Shooting with a truncated series for a Coulomb-plus-quadratic potential on the half-line

(a) A particle on the half-line x > 0, with ψ(0) = 0, has H = −d²/dx² + V with V = x²/10 − 4/x (ħ²/2m = 1). E₀ is its lowest energy. Enclose E₀ with a few terms of a Taylor series.
(b) As in (a), with V = x²/2 − 4/x.
(c) As in (a), with V = x² − 4/x.

(a) Writing ψ = xf(x) makes f a radial function in 3 dimensions, with ∇²f = f″ + 2f′/x and weight x².

Solve (H − E)Pφ = 0 by a series P = Σcₙxⁿ with c₀ = 1, and cut it off, leaving (H − E)Pφ = Rφ. If P > 0 and R ≥ 0, Barta's inequality gives E₀ ≥ E. If R ≤ 0 up to a first zero of P, then Pφ cut off there is a trial state, and E₀ ≤ E.

With E = −4 and φ = e^(−2x), n(n + 1)cₙ = (4n − 4)cₙ₋₁ + (1/10)cₙ₋₄. So c₁ = 0/2 = 0 and c₂ = 0/6 = 0. Stopping there,
  P = 1 > 0
  R = x²/10 ≥ 0
so E₀ ≥ −4.

With E = −39/10 and φ = e^(−2x), n(n + 1)cₙ = (4n − 4)cₙ₋₁ − (1/10)cₙ₋₂ + (1/10)cₙ₋₄. So c₁ = 0/2 = 0, c₂ = (−1/10)/6 = −1/60 and c₃ = (−2/15)/12 = −1/90. Stopping there,
  P(5) = 1 − 5/12 − 25/18 < 0
  −R = x⁵/900 + x⁴/600 − x³/900 + 19x²/600 = (1/900)x³(x + 3/4)² + x²(19/600 − x/576) ≥ 0 up to x = 5
so E₀ ≤ −39/10 = −3.9.

So −4.000 ≤ E₀ ≤ −3.900, a gap of 2.4% of the kinetic energy (4.14). Numerically (uncertified) E₀ ≈ −3.9272. On the same scale the lower bound misses it by 1.8%, and the upper by 0.66%.

(b) With E = −4 and φ = e^(−2x), n(n + 1)cₙ = (4n − 4)cₙ₋₁ + (1/2)cₙ₋₄. So c₁ = 0/2 = 0 and c₂ = 0/6 = 0. Stopping there,
  P = 1 > 0
  R = x²/2 ≥ 0
so E₀ ≥ −4.

With E = −37/10 and φ = e^(−2x), n(n + 1)cₙ = (4n − 4)cₙ₋₁ − (3/10)cₙ₋₂ + (1/2)cₙ₋₄. So c₁ = 0/2 = 0, c₂ = (−3/10)/6 = −1/20, c₃ = (−2/5)/12 = −1/30, c₄ = (−2/5 + 3/200 + 1/2)/20 = 23/4000 and c₅ = (23/250 + 1/100)/30 = 17/5000. Stopping there,
  P = 17x⁵/5000 + 23x⁴/4000 − x³/30 − x²/20 + 1 = (x − 3)²(17x³/5000 + 523x²/20000 + 2x/27 + 1/9) + 5101x³/270000 + 2879x²/60000 > 0
  R = 17x⁷/10000 + 23x⁶/8000 − 2653x⁵/150000 + 1651x⁴/40000 = x⁴(x − 2)²(17x/10000 + 387/40000) + 533x⁵/37500 + 103x⁴/40000 ≥ 0
so E₀ ≥ −37/10 = −3.7.

With E = −18/5 and φ = e^(−2x), n(n + 1)cₙ = (4n − 4)cₙ₋₁ − (2/5)cₙ₋₂ + (1/2)cₙ₋₄. So c₁ = 0/2 = 0, c₂ = (−2/5)/6 = −1/15 and c₃ = (−8/15)/12 = −2/45. Stopping there,
  P(3) = 1 − 3/5 − 6/5 < 0
  −R = x⁵/45 + x⁴/30 − 4x³/225 + x²/150 = (8/675)x²(x − 3/4)² + x⁵/45 + 29x⁴/1350 ≥ 0 up to x = 3
so E₀ ≤ −18/5 = −3.6.

So −3.700 ≤ E₀ ≤ −3.600, a gap of 2.2% of the kinetic energy (4.58). Numerically (uncertified) E₀ ≈ −3.6667. On the same scale the lower bounds −4.000 and −3.700 miss it by 7.3% and 0.73%, and the upper by 1.5%.

(c) With E = −4 and φ = e^(−2x), n(n + 1)cₙ = (4n − 4)cₙ₋₁ + cₙ₋₄. So c₁ = 0/2 = 0 and c₂ = 0/6 = 0. Stopping there,
  P = 1 > 0
  R = x² ≥ 0
so E₀ ≥ −4.

With E = −7/2 and φ = e^(−2x), n(n + 1)cₙ = (4n − 4)cₙ₋₁ − (1/2)cₙ₋₂ + cₙ₋₄. So c₁ = 0/2 = 0, c₂ = (−1/2)/6 = −1/12, c₃ = (−2/3)/12 = −1/18 and c₄ = (−2/3 + 1/24 + 1)/20 = 3/160. Stopping there,
  P = 3x⁴/160 − x³/18 − x²/12 + 1 = (x − 3)²(3x²/160 + 41x/720 + 43/480) + x/40 + 31/160 > 0
  R = 3x⁶/160 − x⁵/18 − 89x⁴/960 + 59x³/180 = x³(x − 3)²(3x/160 + 1493/52992) + (847/29440)x³(x − 53/33)² ≥ 0
so E₀ ≥ −7/2 = −3.5.

With E = −13/4 and φ = e^(−3x/2), n(n + 1)cₙ = (3n − 4)cₙ₋₁ + cₙ₋₂ + cₙ₋₄. So c₁ = (−1)/2 = −1/2 and c₂ = (−1 + 1)/6 = 0. Stopping there,
  P(3) = 1 − 3/2 < 0
  −R = x³/2 − x² + x/2 = (1/2)x(x − 1)² ≥ 0 up to x = 3
so E₀ ≤ −13/4 = −3.25.

So −3.500 ≤ E₀ ≤ −3.250, a gap of 5.0% of the kinetic energy (5.00). Numerically (uncertified) E₀ ≈ −3.3816. On the same scale the lower bounds −4.000 and −3.500 miss it by 12% and 2.4%, and the upper by 2.6%.